Ranking eight arrangements of two electrons on four charges 2/3 at R = 2.5 bohr

Two electrons move in the continuum around fixed charges Z = 2/3, 2/3, 2/3 and 2/3. In atomic units Ĥ is the sum of h = −∇²/2 − ΣZ/r for each electron and the Coulomb energies among the electrons and among the centres. With R = 2.5, the shapes are:
(a) X(1), X(2), X(3) and X(4) lie on a line in that order, with spacing R (D∞h)
(b) X(1), X(2), X(3) and X(4) lie on a line in that order, with spacings R, 2R/3 and R (D∞h)
(c) X(1), X(2), X(3) and X(4) lie on a line in that order, with spacings R, 3R/2 and R (D∞h)
(d) X(1), X(2), X(3) and X(4) lie on a line in that order, with spacings R, 2R and R (D∞h)
(e) X(2), X(3) and X(4) form an equilateral triangle, at a distance R from X(1) at its centre (D3h)
(f) X(1), X(2), X(3) and X(4) go round a square of side R (D4h, in the xy plane, with X(1) at (1.77, 0, 0))
(g) X(1), X(2), X(3) and X(4) form a regular tetrahedron of edge R (Td)
(h) X(1), X(2), X(3) and X(4) go round a rhombus of side R, whose angle at X(1) is 60° (D2h, in the xy plane, with X(1) at (2.17, 0, 0) and X(2) at (0, 1.25, 0))
How are their lowest singlets and triplets ordered?

Bounds are rounded outwards (lower ones down, upper ones up). Widths come from the printed bounds.

Each shape's own Coulomb energy, and certified bounds on its lowest one-electron levels, are:

shape | centres' energy | lower bounds on the levels of h
(a) | 3·(4/9)/2.5 + 2·(4/9)/5 + (4/9)/7.5 ≈ 0.770 | 1σg −0.9179, 1σu −0.7598, 2σg −0.5807
(b) | (4/9)/1.667 + 2·(4/9)/2.5 + 2·(4/9)/4.167 + (4/9)/6.667 ≈ 0.902 | 1σg −1.0408, 1σu −0.7733, 2σg −0.6084
(c) | 2·(4/9)/2.5 + (4/9)/3.75 + 2·(4/9)/6.25 + (4/9)/8.75 ≈ 0.667 | 1σg −0.8018, 1σu −0.7357, 2σg −0.5454
(d) | 2·(4/9)/2.5 + (4/9)/5 + 2·(4/9)/7.5 + (4/9)/10 ≈ 0.607 | 1σg −0.7355, 1σu −0.7103, 2σg −0.5108
(e) | 3·(4/9)/2.5 + 3·(4/9)/4.33 ≈ 0.841 | 1a₁′ −1.0043, 1e′ −0.7104, 1a₂″ −0.5328
(f) | 4·(4/9)/2.5 + 2·(4/9)/3.5355 ≈ 0.963 | 1a₁g −1.0841, 1eu −0.7708, 1a₂u −0.5728
(g) | 6·(4/9)/2.5 ≈ 1.067 | 1a₁ −1.1803, 1t₂ −0.7448, 2a₁ −0.4858
(h) | 5·(4/9)/2.5 + (4/9)/4.33 ≈ 0.992 | 1ag −1.1146, 1b₃u −0.7972, 1b₂u −0.7268

The electrons' repulsion is positive, so filling those levels gives a lower bound, called bare. Bazley's bound restores part of the repulsion, by the Cauchy–Schwarz inequality 1/r₁₂ ≥ (Q r₁₂ Q)⁻¹ on a set Q of orbital pairs. Correlated Gaussians give the upper bound. If that lies below Bazley's bound ρ on the next level of the same symmetry (or a later one, if several are treated together), their residual, weighted by the inverse kinetic energy, gives a third lower bound (Temple and Lehmann). The lowest singlet has no node and so is totally symmetric, while for other spins the lower bounds are taken over every symmetry and Gaussians are tried in the likeliest. The leading configurations' weights are uncertified. Energies below include the centres' own, unrounded. Each enclosure's width is divided by the difference between the table's highest and lowest upper bounds, and braces group overlapping enclosures.

singlet | lowest found | bare | Bazley | best enclosure | width
(a) | ¹Σg⁺ (1σg)² 76% | −1.066 | −0.717 | [−0.71165776, −0.71165423] | 0.0027%
(b) | ¹Σg⁺ (1σg)² 81% | −1.180 | −0.741 | [−0.73162188, −0.73161899] | 0.0022%
(c) | ¹Σg⁺ (1σg)² 62% | −0.937 | −0.695 | [−0.69276107, −0.69275853] | 0.0020%
(d) | ¹Σg⁺ (1σg)² 54% | −0.864 | −0.693 | [−0.69118800, −0.69118622] | 0.0014%
(e) | ¹A₁′ (1a₁′)² 87% | −1.168 | −0.760 | [−0.75013065, −0.75012426] | 0.0049%
(f) | ¹A₁g (1a₁g)² 91% | −1.206 | −0.792 | [−0.78244416, −0.78244261] | 0.0012%
(g) | ¹A₁ (1a₁)² 93% | −1.294 | −0.831 | [−0.82090768, −0.82090436] | 0.0026%
(h) | ¹Ag (1ag)² 91% | −1.238 | −0.801 | [−0.7920811, −0.7920610] | 0.015%

So (g) < (h) < (f) < (e) < (b) < (a) < (c) < (d), with (g) the lowest of these by at least 0.02882326. Of 28 comparisons with the upper bounds, the bare bounds settle 0, Bazley's 27 and the best 28. Without the centres' energy the order is (g) < (h) < (f) < (b) < (e) < (a) < (c) < (d).

triplet | lowest found | bare | Bazley | best enclosure | width
(a) | ³Σu⁺ 1σg 1σu 94% | −0.908 | −0.674 | [−0.67085274, −0.67085086] | 0.0012%
(b) | ³Σu⁺ 1σg 1σu 94% | −0.912 | −0.639 | [−0.63693714, −0.63693478] | 0.0015%
(c) | ³Σu⁺ 1σg 1σu 95% | −0.871 | −0.687 | [−0.68507168, −0.68507024] | 0.00091%
(d) | ³Σu⁺ 1σg 1σu 97% | −0.839 | −0.692 | [−0.69008791, −0.69008684] | 0.00068%
(e) | ³E′ 1a₁′ 1e′ 96% | −0.874 | −0.596 | [−0.5929216, −0.5928880] | 0.021%
(f) | ³Eu 1a₁g 1eu 97% | −0.893 | −0.594 | [−0.5903311, −0.5903134] | 0.011%
(g) | ³T₂ 1a₁ 1t₂ 96% | −0.859 | −0.536 | [−0.5323974, −0.5323822] | 0.0096%
(h) | ³B₃u 1ag 1b₃u 96% | −0.921 | −0.622 | [−0.6189609, −0.6189490] | 0.0075%

So (d) < (c) < (a) < (b) < (h) < (e) < (f) < (g), with (d) the lowest of these by at least 0.00501516. Of 28 comparisons with the upper bounds, the bare bounds settle 0, Bazley's 27 and the best 28. Without the centres' energy the order is (h) < (g) < (f) < (b) < (a) < (e) < (c) < (d).